A bulk donor with spin–orbit coupling along one axis, in a Zeeman field

In effective atomic units, H = ½p² + 0.6σ_yp_z − σ_z − 1/r, with Pauli matrices σ. Enclose E, the second level with L_z = m = 0 and even parity under z → −z combined with σ_z, in the 3D continuum.

Bounds are rounded outwards (lower ones down, upper ones up). Gaps and percentages come from the printed numbers.

Without the attraction, H₀ has the lowest band ½p² − √((0.6p_z)² + 1²). At its minimum the spin lies along the field, and the energy is E₀ = −1.

Giving 0.335p² to the attraction puts its second level in this sector, n = 2, at −0.125/0.67. Then the band of H₀ − 0.335p² starts at −0.6²/0.66 − 0.33·1²/0.72 = −265/264. Together, E ≥ −1.1904.

To prove E ≥ ε, show that H − ε has at most one negative eigenvalue. For a share t of the kinetic energy, write H − ε = [t(p² + λ²)/2 − 1/r] + W. The bracket is diagonal in the Sturmians, which are Coulomb functions with the common exponent λ and ⟨1/r⟩ = 1. Its entries are tλn − 1, with n = radial nodes + ℓ + 1, so only the first few are negative. If W ≥ 0, then W ≥ WP(PWP)⁻¹PW for any projector P (Aronszajn), and with P on a few Sturmians that leaves a finite matrix.

Now P takes all Sturmians with n ≤ N. The upper bound is Rayleigh–Ritz's in the same shells, with its own λ, and both are checked in interval arithmetic.
N | functions | λ | t | lower | upper | gap/binding | seconds, given λ
2 | 3 | 0.7 | 0.68 | −1.174 | −1.125 | 0.35 | 0.01
3 | 6 | 0.7 | 0.58 | −1.1450 | −1.1380 | 0.050 | 0.009
5 | 15 | 0.8 | 0.43 | −1.14025 | −1.140081 | 0.0012 | 0.009
7 | 28 | 0.8 | 0.43 | −1.1401430 | −1.14013920 | 2.7e-5 | 0.01
10 | 55 | 0.8 | 0.43 | −1.140140057 | −1.140140033 | 1.7e-7 | 0.01
The binding energy obeys 0.140140033 ≤ E₀ − E ≤ 0.140140057, and relative gaps use its lower end. The earlier lower bound falls short of the best upper one by 36% (shared kinetic energy).

Keeping only the lowest angular momenta, at N = 7 and the same λ, with t searched afresh:
max ℓ | its weight in ψ at N = 10 (uncertified) | lower | upper
0 | 0.9845 | −1.183 | −1.124
1 | 0.0077 | −1.1464 | −1.1382
2 | 0.0075 | −1.1424 | −1.13988
3 | 1.3e-4 | −1.140178 | −1.140113
4 | 7.1e-5 | −1.140155 | −1.1401368

The best Ritz function's moments (uncertified) are ⟨1/r⟩ ≈ 0.275, ⟨r⟩ ≈ 5.36, ⟨σ_yp_z⟩ ≈ −0.0618 and ⟨σ_z⟩ ≈ 0.984.

Other levels, bounded the same way:
sector | level | lower | upper | level − E ≥ | ≤
m = 0, odd parity | 1 | −1.16364 | −1.16362 | −0.02350 | −0.02347
m = 1, even parity | 1 | −1.13481 | −1.13480 | 0.00533 | 0.00535
m = 1, odd parity | 1 | −1.06648 | −1.06646 | 0.07366 | 0.07369
m = 0, even parity | 1 | −1.54489 | −1.54488 | −0.40475 | −0.40473

Varying the Zeeman field:
Zeeman field | E₀ | binding at least | at most
0 | −0.18 | 0.12499 | 0.12501
0.5 | −0.5 | 0.15618 | 0.15620
1 | −1 | 0.14014 | 0.14015
2 | −2 | 0.13245 | 0.13246
4 | −4 | 0.12871 | 0.12872
So the binding energy isn't monotonic in it.